How much charge puts ClH¹⁷⁺'s 3dδ level at −18?

An electron in ℝ³ has H = −½Δ − λ(17/r_A + 1/r_B) in atomic units, with A and B fixed 0.5 apart. 3dδ is the lowest level with axial angular momentum 2. We enclose the coupling λ at which its energy is −18.

Bounds are rounded outwards (lower ones down, upper ones up), and the denominator ⟨P·WP⟩ is rounded down. Gaps come from the printed bounds.

Put ξ = (r_A+r_B)/0.5, η = (r_B−r_A)/0.5 and ψ = (x+iy)²e^(−1.5ξ)P(ξ,η), with AB along z. Times 2r_Ar_B, the equation becomes LP = λWP, with W = 9ξ + 8η ≥ 1 and
LP = −(ξ²−1)(P_ξξ − 3P_ξ) − 6ξ(P_ξ − 1.5P) − (1−η²)(P_ηη − 2.25P) + 6ηP_η.
L is symmetric for the weight [(ξ²−1)(1−η²)]²e^(−3ξ), under which ξ and η are independent, with ⟨ξ⟩ = 47/21, ⟨ξ²⟩ = 115/21, ⟨η²⟩ = 1/7, ⟨η⁴⟩ = 1/21, ⟨η⁶⟩ = 5/231, ⟨η⁸⟩ = 5/429 and ⟨η¹⁰⟩ = 1/143.

λ is the lowest eigenvalue of this problem, and Temple's bound needs a floor ρ under the second. The values of 1/λ are the eigenvalues of the attraction relative to −½Δ + 18. For one charge Z they are (1/6)Z times 1/3 (once), 1/4, 1/5, …, from hydrogen's levels at m = 2. By Weyl's inequality, the sum's second is at most A's second plus B's first. So 1/λ₂ ≤ (17/6)(1/4) + (1/6)(1/3), and ρ = 72/55 will do. Adding the two top ones already gives λ ≥ 1.

L acts as
L(1) = 2.25 + 9ξ − 2.25η²,
L(η) = 8.25η + 9ξη − 2.25η³,
L(η²) = −2 + 16.25η² + 9ξη² − 2.25η⁴,
L(η³) = −6η + 26.25η³ + 9ξη³ − 2.25η⁵,
so P = 3 + 4η + 3η² + η³ has LP = 0.75 + 27ξ + 27η + 36ξη + 42η² + 27ξη² + 17.25η³ + 9ξη³ − 6.75η⁴ − 2.25η⁵ and WP = 27ξ + 24η + 36ξη + 32η² + 27ξη² + 24η³ + 9ξη³ + 8η⁴.
Then ⟨P·LP⟩/⟨P·WP⟩ ≈ 341.186/335.760, the mean, is between 1.0161 and 1.0162, so λ ≤ 1.0162. The residual f = LP − 1.02WP is
0.75 − 0.54ξ + 2.52η − 0.72ξη + 9.36η² − 0.54ξη² − 7.23η³ − 0.18ξη³ − 14.91η⁴ − 2.25η⁵.
Averaged over η, f² is about 2.697 − 1.666ξ + 0.4759ξ², and its exact coefficients give ⟨f²⟩ ≤ 1.58. The variance is at most ⟨f²/W⟩/⟨P·WP⟩, and W ≥ 1 puts that under 1.58/(1×335.760) ≤ 0.00471. Temple's bound, mean − variance/(ρ − mean), is λ ≥ 1.0161 − 0.00471/(72/55 − 1.0162) ≥ 1.000.

Goerisch's device recovers what W ≥ 1 wastes: for any polynomial w, ⟨f²/W⟩ ≤ 2⟨fw⟩ − ⟨Ww²⟩ + ⟨(f−Ww)²⟩/1. From 1.58 at w = 0, the best w of degrees (0,1) in ξ and η gives 1.04 (λ ≥ 1.0055), (1,2) gives 0.883 (λ ≥ 1.0071), (1,4) gives 0.123 (λ ≥ 1.0148), (2,6) gives 0.0904 (λ ≥ 1.0151) and (4,8) gives 0.0818 (λ ≥ 1.0152).

At w = 0, dropping any term but the 3 from 3 + 4η + 3η² + η³ leaves only λ ≤ 1.10 without 4η, [0.22, 1.03] without 3η² and [0.91, 1.02] without η³.

Lehmann's method maximizes Temple's bound over all P of given degrees in ξ and η, still with ρ = 72/55. The small w has the same degrees as P, and the large w, which the gap refers to, one more in ξ and two more in η. Each row raises whichever degree turns out to help more.
degrees | λ ≥ (small w) | λ ≥ (large w) | λ ≤ | gap/λ | time
(0,0) | none | 0.879 | 1.096 | 21% | 2 ms
(0,1) | 0.831 | 1.001 | 1.027 | 2.6% | 3 ms
(0,2) | 0.9916 | 1.0133 | 1.0168 | 0.34% | 4 ms
(0,3) | 1.01242 | 1.01546 | 1.01594 | 0.047% | 6 ms
(0,4) | 1.01448 | 1.01568 | 1.01590 | 0.022% | 8 ms
(1,4) | 1.015692 | 1.015822 | 1.015856 | 0.0033% | 30 ms
(2,4) | 1.015792 | 1.015841 | 1.015854 | 0.0013% | 50 ms
(2,5) | 1.0158345 | 1.0158488 | 1.0158531 | 0.00042% | 0.1 s
(3,5) | 1.01584858 | 1.01585189 | 1.01585285 | 9.5×10⁻⁵% | 0.1 s

By scaling, charges 17 and 1 at the distance 0.5λ have the energy (−18)/λ². By the virial theorem, distance times energy falls as they part, so ClH¹⁷⁺ at 0.5 has 3dδ above (−18)/1.015851 ≥ −17.72.